Ground-state phase diagram of the hard-core lattice gas on the chain

The infinite chain has a site at every integer x, and R is the distance between two sites. Each site has an occupation n = 0 or 1, and H = Σ V nᵢnⱼ − Σ μ nᵢ, counting each pair once, with couplings labelled by symmetry class. No two particles may form a pair of class 1.

class | R² | example | pairs per site
1 | 1 | 0 to 1 | 1
2 | 4 | 0 to 2 | 1
4 | 16 | −3 to 1 | 1
5 | 25 | −4 to 1 | 1

Bound the ground-state energy per site, E₀, for all real V₂, V₄, V₅ and μ.

With spatial averages θ = ⟨n⟩ and P = ⟨nᵢnⱼ⟩, the energy per site is E = −μθ + V₂P₂ + V₄P₄ + V₅P₅. An inequality that holds in every state of a small cluster can be averaged over all the cluster's symmetry images. That makes it a linear constraint on these moments in any configuration, periodic or not. Below, a, b, c, … are the values on a cluster's sites, in order, and brackets give the classes of their pairs.

On the straight row a at −4, b at 0, c at 1 [bc excluded; ab in class 4; ac in 5], the integer N = b+c−a has ⟨N⟩ = θ and ⟨N²⟩ = 3θ − 2P₄ − 2P₅, so N(N−1) ≥ 0 gives L₁ = θ − P₄ − P₅ ≥ 0.
On the straight row a at −2, b at 0, c at 2 [ab, bc in 2; ac in 4], (a−b+c)(a−b+c−1) ≥ 0 gives L₂ = θ − 2P₂ + P₄ ≥ 0.
On the straight row a at −2, b at −1, c at 0, d at 1, e at 2, f at 3, add these lines, whose means follow the arrows:
  a + f − 2(b + c + d + e) → −6θ
  3(ac + df) + 2(bd + ce) → 10P₂
  −(ae + bf) → −2P₄
  −4af → −4P₅
  2be − (ad + cf) → 0, in a further class 3, with R² = 9
Over 21 allowed states the least sum is −2, so L₃ = 1 − 3θ + 5P₂ − P₄ − 2P₅ ≥ 0.
On the sites of L₃, add:
  −(b + e) − 2(c + d) → −6θ
  ac + bd + ce + df → 4P₂
  −(ae + bf) → −2P₄
  −af → −P₅
Over 21 allowed states the least sum is −2, so L₄ = 2 − 6θ + 4P₂ − 2P₄ − P₅ ≥ 0.
On the sites of L₃, add:
  c + d − 2(a + b + e + f) → −6θ
  −(ac + bd + ce + df) → −4P₂
  3(ae + bf) → 6P₄
  3af → 3P₅
  2be − (ad + cf) → 0, in class 3
Over 21 allowed states the least sum is −2, so L₅ = 2 − 6θ − 4P₂ + 6P₄ + 3P₅ ≥ 0.

These, with the obvious P₂ ≥ 0, P₄ ≥ 0 and P₅ ≥ 0, enclose a polytope with 7 vertices. As E is linear, its least value at a vertex bounds E₀ from below.

vertex | k with Lₖ = 0 | θ | P₂ | P₄ | P₅ | E
I | 1, 2 | 0 | 0 | 0 | 0 | 0
II | 1, 2, 4, 5 | 1/2 | 1/2 | 1/2 | 0 | (V₂ + V₄ − μ)/2
III | 3, 4, 5 | 1/3 | 0 | 0 | 0 | −μ/3
IV | 1, 3, 4 | 1/4 | 0 | 1/4 | 0 | (V₄ − μ)/4
V | 1, 2, 3, 4, 5 | 2/5 | 1/5 | 0 | 2/5 | (V₂ + 2V₅ − 2μ)/5
VI | 1, 3 | 1/5 | 0 | 0 | 1/5 | (V₅ − μ)/5
VII | 2, 5 | 1/4 | 1/8 | 0 | 0 | (V₂ − 2μ)/8

Periodic structures realize these:
I: the empty lattice.
II: particles only where x ≡ 0 mod 2 (2-site cell).
III: particles only where x ≡ 0 mod 3 (3-site cell).
IV: particles only where x ≡ 0 mod 4 (4-site cell).
V: particles only where x ≡ 0, 2 mod 5 (5-site cell).
VI: particles only where x ≡ 0 mod 5 (5-site cell).
VII: particles only where x ≡ 0, 2 mod 8 (8-site cell).

As all 7 are realized, the bound is always exact. A realized vertex is a ground state wherever no adjacent vertex (in brackets) is lower, for example:
V: 2μ ≥ V₂ + 2V₅ (I), 3V₂ + 5V₄ ≥ 4V₅ + μ (II), μ ≥ 3V₂ + 6V₅ (III), 5V₄ + 3μ ≥ 4V₂ + 8V₅ (IV), μ ≥ V₂ + V₅ (VI), 6μ ≥ 3V₂ + 16V₅ (VII).
VI: μ ≥ V₅ (I), 3V₅ + 2μ ≤ 0 (III), 5V₄ ≥ 4V₅ + μ (IV), V₂ + V₅ ≥ μ (V).
VII: 2μ ≥ V₂ (I), 3V₂ + 4V₄ ≥ 2μ (II), 3V₂ + 2μ ≤ 0 (III), 3V₂ + 16V₅ ≥ 6μ (V).

The last table starts from the box in which each moment has its own range, and admits the Lₖ by cluster size. It counts the region's vertices and those that a structure realizes. The searches whose results were kept took 0.2 s, with candidate clusters and inequalities already listed.

inequalities | vertices | realized | relative volume
none | 16 | 1 | 847
up to 3 sites | 7 | 1 | 70.6
up to 6 sites | 7 | 7 | 1.00